Effective mass along ∇z from the ground state's density, in an orthorhombic lattice with space group Pcc2

In the infinite continuum, H = −∇² + (∇²√ρ)/√ρ has ground state √ρ, where

ρ = 1 − 0.1 C₁ − 0.08 C₂ + 0.2 C₃ − 0.4 C₄
C₁ = cos x
C₂ = cos y
C₃ = sin 2z
C₄ = sin x sin y cos z

The coordinates are the phases of the reciprocal basis vectors, in which ∇² = ∂x² + 1.5∂y² + 0.5∂z². For small k along ∇z the lowest band is φ|k|². Bound φ = m/m*, which is also a mean-field condensate's superfluid fraction at this density.

Bounds are rounded outwards (lower ones down, upper ones up). Percentages come from the printed numbers.

For periodic u, the state √ρ exp(iκ(z + u)) has energy κ²J, where J = ⟨ρ|∇(z + u)|²⟩ is a mean over the cell. The best u is exact to order κ², so φ = min J/0.5. Subdividing the cell proves 0.45 ≤ ρ ≤ 1.55, so φ ≥ 0.45. By Cauchy–Schwarz, any conserved current also gives a lower bound. A uniform one gives φ ≥ 1/⟨1/ρ⟩ ≥ 0.94, and straight streamlines (Leggett) the mean of each line's harmonic mean, φ ≥ 0.95. At fixed z, ρ averages to 1 + 0.2 sin 2z, so the best u(z) gives the harmonic mean of that, φ ≤ 0.980.

Any u has a residual r = ∇·ρ∇(z + u), and correcting it would lower J by exactly ⟨r (−∇·ρ∇)⁻¹ r⟩. Replacing ρ there by its extremes puts the minimum between J − R/0.45 and J − R/1.55, where R = ⟨r (−∇²)⁻¹ r⟩. These 13 waves are needed, with −∇²f = tf:

wave | t | mean square
f₁ = cos 2z | 2 | 1/2
f₂ = sin x sin y sin z | 3 | 1/8
f₃ = sin 2z | 2 | 1/2
f₄ = sin x sin y cos z | 3 | 1/8
f₅ = cos x cos 2z | 3 | 1/4
f₆ = cos y cos 2z | 3.5 | 1/4
f₇ = sin 2x sin y sin z | 6 | 1/8
f₈ = cos 2x sin 2z | 6 | 1/4
f₉ = sin x sin y cos 3z | 7 | 1/8
f₁₀ = sin x sin 2y sin z | 7.5 | 1/8
f₁₁ = cos 2y sin 2z | 8 | 1/4
f₁₂ = sin 4z | 8 | 1/2
f₁₃ = cos 2x cos 2y sin 2z | 12 | 1/8

∇z·∇C₁ = 0, ∇z·∇C₂ = 0, ∇z·∇C₃ = f₁ and ∇z·∇C₄ = −0.5 f₂. So u = 0 has r = 0.2 f₁ + 0.2 f₂ and R = 0.2²×(1/2)/2 + 0.2²×(1/8)/3 ≈ 0.01167, giving 0.948 ≤ φ ≤ 0.985, which gains nothing from below. Next vary u in f₁ and f₂.

−∇·(C₁∇f₁) = 2 f₅
−∇·(C₂∇f₁) = 2 f₆
−∇·(C₃∇f₁) = 2 f₁₂
−∇·(C₄∇f₁) = (1/2) f₄ + (3/2) f₉
−∇·(C₁∇f₂) = 2 f₇
−∇·(C₂∇f₂) = (9/4) f₁₀
−∇·(C₃∇f₂) = f₄ − 2 f₉
−∇·(C₄∇f₂) = (1/8) f₃ − (3/8) f₈ − (1/2) f₁₁ + (3/4) f₁₃

With coefficients c₁ and c₂, J = 0.5 − 0.2 c₁ − 0.05 c₂ + c₁² + 0.375 c₂². Near its minimum, u = 0.1 f₁ + 0.07 f₂ has J ≈ 0.48834 and
r = −0.01 f₂ + 0.0035 f₃ + 0.006 f₄ + 0.02 f₅ + 0.016 f₆ + 0.014 f₇ − 0.0105 f₈ + 0.088 f₉ + 0.0126 f₁₀ − 0.014 f₁₁ − 0.04 f₁₂ + 0.021 f₁₃.
Then R ≈ 0.000321 (its largest parts being 43% from f₉, 31% from f₁₂ and 10% from f₅), so 0.9752 ≤ φ ≤ 0.9763. The best u has the symmetry of ∇z·∇ρ, and all such waves up to a cutoff give:

symmetrized waves in u | J/0.5 ≤ | φ ≥ | φ ≤ | width/(1 − φ) | time
9 with t ≤ 3 | 0.97660 | 0.97536 | 0.97624 | 3.7% | 1 ms
23 with t ≤ 7 | 0.97627 | 0.97571 | 0.97611 | 1.7% | 2 ms
52 with t ≤ 11.5 | 0.976023 | 0.975965 | 0.976006 | 0.17% | 3 ms
116 with t ≤ 19.5 | 0.9759942 | 0.9759922 | 0.9759936 | 0.0058% | 7 ms
260 with t ≤ 35 | 0.97599315 | 0.97599307 | 0.97599313 | 0.00025% | 9 ms

So 1.02459737 ≤ m*/m ≤ 1.02459744. Second order in ρ − 1 gives 1 − 0.01167/0.5, which is provably too high, by about 2.8% of 1 − φ. Along ∇x, φ lies in [0.9880, 0.9881], so that direction is lighter. Along ∇y, φ lies in [0.9863, 0.9864], so that direction is lighter.

Changing the modulation gives:

ρ | second order | certified φ
1 − 0.05 C₁ − 0.04 C₂ + 0.1 C₃ − 0.2 C₄ | 0.9942 | [0.9941, 0.9942]
1 − 0.08 C₂ + 0.2 C₃ − 0.4 C₄ | 0.9767 | [0.9760, 0.9761]
1 − 0.1 C₁ + 0.2 C₃ − 0.4 C₄ | 0.9767 | [0.9760, 0.9761]
1 − 0.1 C₁ − 0.08 C₂ − 0.4 C₄ | 0.9967 | [0.9966, 0.9967]
1 − 0.1 C₁ − 0.08 C₂ + 0.2 C₃ | 0.9800 | [0.9796, 0.9797]